An exciton screened by a two-dimensional electron gas in a magnetic field

Static Thomas–Fermi screening with length r₀ = 5 gives v = 1/r − ∫₀^∞ e^(−t) dt/√(r² + 25t²). In excitonic units the relative motion in the continuum plane has H = −½∇² + V, with V = −v + 0.005r² for equal masses and zero pseudomomentum in a field B = 0.2. Enclose E, the lowest level with angular momentum m = 0.

Bounds are rounded outwards (lower ones down, upper ones up), and coefficients so as to raise the parabola. Gaps and percentages come from the printed numbers.

Near 0, v ≈ 1/r − 0.2 ln(5.615/r), and far out v ≈ 25/r³ − 5625/r⁵. Since V ≥ −1/r, the Coulomb level with no nodes, n = 1/2, gives E ≥ −1²/(2·0.5²) = −2. V is concave in r², so it lies below the parabola −0.818 + 0.2373r² that touches at r = 1.2. Its frequency is ω = √0.4746, so E ≤ −0.818 + ω ≤ −0.129.

The positive function ψ = (r + 0.55)^(−0.11) exp(−1.8r) has
  Hψ/ψ = V − 1.62 + 1/r − 0.298/(r + 0.55) − 0.06105/(r + 0.55)².
Interval arithmetic shows that this exceeds −1.47 everywhere, so by Barta's theorem E does too.
Some values, each from the unrounded v:
r | r·v | V | parabola | Hψ/ψ
0.02 | 0.977 | −48.9 | −0.818 | −1.20
0.05 | 0.953 | −19.1 | −0.817 | −1.34
0.1 | 0.919 | −9.19 | −0.816 | −1.41
0.3 | 0.821 | −2.74 | −0.797 | −1.46
0.4 | 0.783 | −1.96 | −0.780 | −1.46
0.5 | 0.749 | −1.50 | −0.759 | −1.46
0.8 | 0.666 | −0.829 | −0.666 | −1.45
1 | 0.621 | −0.616 | −0.581 | −1.45
3 | 0.363 | −0.0761 | 1.32 | −1.45

Temple's E ≥ ⟨H⟩ − variance/(ρ − ⟨H⟩) needs a floor ρ under all but one level of m = 0. Counting nodes in a staircase below V gives ρ = 0.05. The trial φ = exp(−2r) has Hφ = (−2)exp(−2r) + (V + 1/r)φ, so ⟨H⟩ ≈ 2.00000 − 3.44443 + 0.00188 = −1.44255, the first term being kinetic, with variance 0.0220. Subtracting 0.0220/1.49 gives E ≥ −1.458.

Lehmann's and Ritz's bounds from (1 + (α − 2)r)exp(−αr), with a geometric sequence of α chosen afresh in each row. The moments (uncertified) are Ritz's, and the variance is that of the mixture with the highest Temple bound. Gaps are relative to the last ⟨v⟩.
functions | first α | ratio | ⟨r⟩ | ⟨v⟩ | variance | lower | upper | gap/⟨v⟩ | seconds, given the α
1 | 2 | – | 0.500 | 3.44 | 0.022 | −1.458 | −1.442 | 0.0049 | 0.03
2 | 2 | 1.5 | 0.528 | 3.27 | 0.0011 | −1.44793 | −1.44717 | 2.3e-4 | 0.02
3 | 2 | 1.5 | 0.529 | 3.27 | 0.0011 | −1.44769 | −1.44719 | 1.5e-4 | 0.03
5 | 2 | 1.5 | 0.530 | 3.27 | 2.2e-4 | −1.447332 | −1.447250 | 2.5e-5 | 0.04
8 | 1 | 1.5 | 0.531 | 3.27 | 6.0e-5 | −1.447280 | −1.447265 | 4.6e-6 | 0.06
12 | 0.9 | 1.5 | 0.531 | 3.27 | 5.5e-6 | −1.4472681 | −1.4472669 | 3.7e-7 | 0.1

So −1.4472681 ≤ E ≤ −1.4472669. Half of the variance comes from r < 0.14 with one function, and from r < 4.5 with 12. Relative to ⟨v⟩, the earlier lower bounds fall short of the best upper one by 17% (Coulomb) and 0.70% (Barta).

Varying B:
B | parabola | lower | upper
0.07 | −0.135 | −1.4492 | −1.4491
0.14 | −0.132 | −1.4484 | −1.4483
0.2 | −0.129 | −1.4473 | −1.4472
0.28 | −0.122 | −1.4453 | −1.4452
0.56 | −0.084 | −1.4330 | −1.4329